The best shape of cluster for the Hubbard model on the stacked kagome lattice at n = 1

Spin-½ electrons move on an infinite three-dimensional lattice with sites A, B and C in each cell. Each cell's bonds, with the far end's cell offset in brackets, are of two types:
  α: A–B, A–C, B–C, B–A(1,0,0), C–A(0,1,0), B–C(1,−1,0), with t = 1
  β (between layers): A–A(0,0,1), B–B(0,0,1), C–C(0,0,1), with t = 0.25
Each site has six bonds.

  H = −Σ_bonds t T_ij + Σ_sites U d_i,

with T_ij = Σ_σ (c†_iσ c_jσ + h.c.), n_i = n_i↑ + n_i↓ and d_i = n_i↑ n_i↓. Here U = 8. There is n = 1 electron per site, and e is the ground-state energy per site.

Which of these clusters of seven sites gives the highest lower bound on e? Sites are named by position, so B100 is site B of cell (1,0,0).
  (a) A000 B000 A001 A002 A003 A004 A005
  (b) A000 B000 A001 C001 C002 A011 A100
  (c) A002 B002 C002 B010 B011 A012 B012
  (d) A011 B011 B012 A101 C101 A110 A111
  (e) A000 B000 C000 B001 A010 B010 C100
  (f) B010 A011 B011 C011 B012 C101 A111
  (g) A010 B010 C010 A011 C011 C100 A110
  (h) A010 B010 C010 A011 B011 C100 A110
  (i) A000 B000 C000 A001 B001 C001 A010

Bounds are rounded outwards (lower ones down, upper ones up). Gaps come from the printed numbers.

Averaging a ground state over the lattice's symmetries keeps its energy and gives equivalent terms equal means. All sites are equivalent. So if a cluster operator h has the same total coefficient, for each type of term, as one cell of H − μ Σ n_i, then 3e − 3μ = ⟨h⟩, which is at least the lowest level λ of h over all sectors of particle number and Sᶻ. Each bound has its own best μ, and a cluster's means refer to a mixture of the lowest states of h with the right density. A cell has six α bonds and three β bonds, so with the sites numbered as listed, equal weights are:
cluster | bonds | shape | weight of a bond (α, β) | of a site
(a) | α 12, β 13 34 45 56 67 | path | 6, 3/5 | 3/7
(b) | α 12 27 34 46, β 13 45 | tree | 3/2, 3/2 | 3/7
(c) | α 12 13 23 36 67, β 45 57 | triangle, four dangling sites | 6/5, 3/2 | 3/7
(d) | α 12 25 27 45 57, β 23 67 | triangle, four dangling sites | 6/5, 3/2 | 3/7
(e) | α 12 13 23 35 56 67, β 24 | triangle, four dangling sites | 1, 3 | 3/7
(f) | α 23 24 34 36 37 67, β 13 35 | two triangles, two dangling sites | 1, 3/2 | 3/7
(g) | α 12 13 23 26 27 45 67, β 14 35 | two triangles, 4-ring | 6/7, 3/2 | 3/7
(h) | α 12 13 23 26 27 45 67, β 14 25 | two triangles, 4-ring | 6/7, 3/2 | 3/7
(i) | α 12 13 23 37 45 46 56, β 14 25 36 | two triangles, three 4-rings, one dangling site | 6/7, 1 | 3/7

Upper bounds come from trial states. Uncorrelated sites, filled at random so as to minimize just the on-site terms, have energy 0. A Hartree–Fock state in a doubled cell (local spins up to 0.45, hardly any net spin) gives e ≤ −0.3799. Separate rods holding 16/27 of the bonds, in matrix-product states of bond dimension 120, give e ≤ −0.4192. A gap is the distance from a lower bound to −0.4192, relative to the energy 0.4192 gained over the uncorrelated sites.

Each bound is at its best μ. N lists the particle numbers in one optimal mixture, with uncertified probabilities.
cluster | equal weights | optimized weights | gap | N | seconds
(a) | −3.4956 | −2.4962 | 495% | 5 (0.133), 6 (0.109), 7 (0.507), 8 (0.188), 10 (0.062), others (0.001) | 6
(b) | −1.7586 | −1.4769 | 252% | 6 (0.05), 7 (0.90), 8 (0.05) | 3
(c) | −1.3411 | −1.0416 | 148% | 6 (0.01), 7 (0.98), 8 (0.01) | 2
(d) | −1.3454 | −0.8619 | 106% | 7 | 3
(e) | −1.2989 | −0.9543 | 128% | 6 (0.05), 7 (0.90), 8 (0.05) | 4
(f) | −1.0237 | −0.7210 | 72% | 6 (0.11), 7 (0.78), 8 (0.11) | 2
(g) | −1.0325 | −0.7946 | 90% | 7 | 2
(h) | −1.0186 | −0.7469 | 78% | 6 (0.01), 7 (0.98), 8 (0.01) | 2
(i) | −0.9960 | −0.8457 | 102% | 6 (0.01), 7 (0.98), 8 (0.01) | 2

Cluster (f) is best after optimization, while with equal weights (i) is best. More bonds do not settle it: (i) has 10, against 8 in (f). Reweighting helps (a) most, by 0.9994.

The weights of (a), at μ = 4, round to
  h = −6 T_12 − 0.75 T_13 + 15.6 d_1 + 8.4 d_2 − 7.8 n_1 − 4.2 n_2.
With 0, 1, 2, … electrons the lowest levels are about 0.00, −12.29, −19.488, −19.489, −19.489, −19.489, −19.489, −19.489, −19.489, −19.489, −19.489, −19.489, −19.488, −12.29, 0.00. The proved minimum gives e ≥ [−19.4887 + 4 × 3]/3 ≥ −2.4963. A separate certificate, not shown, has less rounded coefficients, and its own minimum over all particle numbers gives −2.4962.

The weights of (h), at μ = 4.45, round to
  h = −1.35 T_12 − 0.45 T_13 − 1.28 T_23 − 2.51(T_26 + T_27)/2 − 0.02 T_45 − 0.39 T_67 − 0.1 T_14 − 0.65 T_25 + 2.76 d_1 + 14.71 d_2 + 2.27 d_3 − 0.02 d_4 + 0.04 d_5 + 4.24(d_6 + d_7)/2 − 1.63 n_1 − 7.77 n_2 − 1.39 n_3 + 0.01 n_4 − 2.57(n_6 + n_7)/2.
The levels are about 0.00, −8.77, −12.30, −13.93, −15.22, −15.53, −15.584, −15.593, −15.599, −15.55, −15.26, −14.15, −12.88, −10.59, −2.70. The proved minimum gives e ≥ [−15.5989 + 4.45 × 3]/3 ≥ −0.7497. A separate certificate with less rounded coefficients gives −0.7469.

For (f), at μ = 4.33, h is the sum over rows of the coefficient times the average of the operators.
operators | equal share | mean at equal shares (uncertified) | optimized coefficient, rounded
T_ij on α bonds, total −6:
  T_23, T_34, T_36, T_37 | 2/3 | 0.45 | −5.16
  T_24, T_67 | 1/3 | 1.45 | −0.84
d_i, total 24:
  d_1, d_5 | 2/7 | 0.06 | 0
  d_2, d_4, d_6, d_7 | 4/7 | 0.08 | 9.07
  d_3 | 1/7 | 0.16 | 14.93
n_i, total −12.99:
  n_1, n_5 | 2/7 | 1.05 | 0
  n_2, n_4, n_6, n_7 | 4/7 | 0.95 | −5.17
  n_3 | 1/7 | 1.09 | −7.82
The terms that leave no choice add −0.75(T_13 + T_35)/2.
The levels are about 0.00, −8.79, −12.19, −13.72, −14.92, −15.125, −15.153, −15.153, −15.153, −15.144, −14.82, −13.56, −12.31, −10.01, −1.98. The proved minimum gives e ≥ [−15.1529 + 4.33 × 3]/3 ≥ −0.7210. Equal weights let ⟨T_24⟩ exceed ⟨T_23⟩ by 1.00, and the optimum brings both to about 0.68.

The gap 0.3018 of (f) splits among the terms of H by the difference of their uncertified means:
term | coefficient per site | mean in the bound | in the best trial state | part of the gap
T_ij on α bonds | −2 | 0.6833 | 0.4074 | 0.552
T_ij on β bonds | −0.25 | 0.2887 | 0.0000 | 0.072
d_i | 8 | 0.0897 | 0.0494 | −0.322

Two shapes can share H, each adding its own λ. Pairing (f) with (a), (b), (c), (d), (e), (g), (h) or (i) gains nothing at this precision.

Result: −0.7210 ≤ e ≤ −0.4192, a gap of 72%. The lower bound comes from cluster (f), as worked above. The best mean-field energy found, −0.3799, is too high by 0.0393 to 0.3411.

With U set to zero, the optimized bounds become (a) −4.0312, (b) −2.8723, (c) −2.3536, (d) −2.2439, (e) −2.2960, (f) −2.0311, (g) −2.1493, (h) −2.0616 and (i) −2.1667, so the lead is unchanged.